The second electron miniband of an InAs/InP superlattice with eight layers in 29.5 nm

At zero in-plane momentum, an electron's envelope u(z) has H = −(d/dz) p (d/dz) + V, with p = (38.1/m) meV nm² for a relative mass m. These model layers repeat without end:

layer | material | d (nm) | V (meV) | m
1 | InP | 3.5 | 600 | 0.08
2 | InAs | 6 | 0 | 0.023
3 | InAs0.5P0.5 | 1.5 | 300 | 0.05
4 | InP | 1.5 | 600 | 0.08
5 | InAs | 7 | 0 | 0.023
6 | InAs0.5P0.5 | 3 | 300 | 0.05
7 | InP | 2 | 600 | 0.08
8 | InAs | 5 | 0 | 0.023

Enclose miniband 2 for all Bloch vectors, in meV.

All bounds are rounded outwards (lower ones down, upper ones up). Widths, gaps and percentages come from the printed bounds.

A free (Neumann) cut lets u jump, so it can only lower the levels. A hard (Dirichlet) one forces u = 0, and can only raise them. Neither leaves any dependence on the Bloch vector. Cutting all eight interfaces leaves boxes with levels V + p(jπ/d)², from j = 0 if free and j = 1 if hard. Here p ≈ 476.3, 1656.5, 762.0, 476.3, 1656.5, 762.0, 476.3, 1656.5 and pπ²/d² ≈ 383.7, 454.1, 3343, 2089, 333.7, 835.6, 1175, 654.0. Rounded outwards, the free levels start 0, 0, 0 and the hard ones 334, 455, 654.

Cutting through the middles of layers 1, 4 and 7 leaves three wells.

between layers | lowest free levels ≥ | lowest hard levels ≤
1 and 4 | 108.35, 463.13 | 120.57, 558.50
4 and 7 | 81.97, 367.23 | 109.39, 452.63
7 and 1 | 132.07 | 169.55

Sorted, these put miniband 2 in [108.35, 120.57] and miniband 3 above 132.07, which proves a gap between them.

Each level is certified by a count. A layer's solution with end values u and w gives ⟨H − E⟩ = a(u² + w²) − 2buw, where q = √(|E − V|/p), a = pq cot qd and b = pq/sin qd (hyperbolic if E < V). Adding these forms gives an exact Schur complement, a cyclic matrix in which neighbouring interfaces couple by −b (the last by +b if u is antiperiodic). So the levels below E number Σ ⌊qd/π⌋, over layers with E > V, plus that matrix's negative pivots (Wittrick–Williams).

By Floquet theory the bottom of miniband 2 is the second antiperiodic level. At E = 116.43, with p and q unrounded in the later columns:

layer | E − V | q | qd | a | b
1 | −483.57 | 1.0077 | 3.527 | 480.726 | 28.241
2 | 116.43 | 0.2651 | 1.591 | −8.737 | 439.255
3 | −183.57 | 0.4908 | 0.736 | 596.631 | 464.852
4 | −483.57 | 1.0077 | 1.511 | 528.985 | 222.541
5 | 116.43 | 0.2651 | 1.856 | −128.669 | 457.629
6 | −183.57 | 0.4908 | 1.472 | 415.541 | 181.090
7 | −483.57 | 1.0077 | 2.015 | 497.253 | 130.233
8 | 116.43 | 0.2651 | 1.326 | 109.906 | 452.712

From the interface before layer 1, the diagonal is 590.632, 471.989, 587.894, 1125.616, 400.316, 286.872, 912.794, 607.159 and the corner entry 452.712. These rounded entries have pivots 591, 471, 178, −88.8, 958, 68.2, 432, 6.1, of the same signs as the exact ones, so the count is 0 + 1 = 1 and the bottom is above 116.43.

The top of miniband 2 is the second periodic level. At E = 116.7:

layer | E − V | q | qd | a | b
1 | −483.3 | 1.0074 | 3.526 | 480.594 | 28.261
2 | 116.7 | 0.2654 | 1.593 | −9.558 | 439.781
3 | −183.3 | 0.4905 | 0.736 | 596.505 | 464.912
4 | −483.3 | 1.0074 | 1.511 | 528.881 | 222.583
5 | 116.7 | 0.2654 | 1.858 | −129.845 | 458.449
6 | −183.3 | 0.4905 | 1.471 | 415.330 | 181.175
7 | −483.3 | 1.0074 | 2.015 | 497.134 | 130.273
8 | 116.7 | 0.2654 | 1.327 | 109.316 | 453.063

From the interface before layer 1, the diagonal is 589.910, 471.036, 586.947, 1125.386, 399.036, 285.485, 912.464, 606.450 and the corner entry −453.063. These rounded entries have pivots 590, 470, 175, −109, 855, 39.8, 87.2, −44.5, of the same signs as the exact ones, so the count is 0 + 2 = 2 and the top is below 116.7.

Bisecting on the same count gives the levels for each choice of cut:

cut at | bottom ≥ | top ≤ | excess over the last row's width | time
every interface | 0 | 455 | 1.8×10⁵% | –
every barrier | 108.35 | 120.57 | 4673% | 0.4 s
middle of layer 1 only | 114.67 | 118.91 | 1556% | 0.1 s on average
middle of layer 2 only | 112.7 | 149.1 | 1.4×10⁴% | –
middle of layer 3 only | 93.5 | 147.9 | 2.1×10⁴% | –
middle of layer 4 only | 110.32 | 117.93 | 2873% | –
middle of layer 5 only | 96.2 | 149.2 | 2.1×10⁴% | –
middle of layer 6 only | 115.46 | 120.15 | 1732% | –
middle of layer 7 only | 116.407 | 116.695 | 13% | –
middle of layer 8 only | 116.356 | 116.776 | 64% | –
no cut | 116.437 | 116.693 | – | 0.1 s

The free cut in layer 4 loses about 6.1 at the bottom. Adding γu² just after it and subtracting γu² just before it changes nothing in the uncut crystal, but makes the bound 115.589 at γ = −1100, 116.435 at γ = −2100 and 112.346 at γ = −4300 meV nm. These γ are chosen from the uncut crystal's edge state, as about half, once and twice its p(du/dz)/u ≈ −2125 there.

With no cut, the bottom is also at most 116.438 and the top at least 116.692, so the width lies in [0.254, 0.256]. Miniband 1 ends in [92.869, 92.870], so the gap below lies in [23.567, 23.569]. Miniband 3 starts in [149.237, 149.238], so the gap above lies in [32.544, 32.546].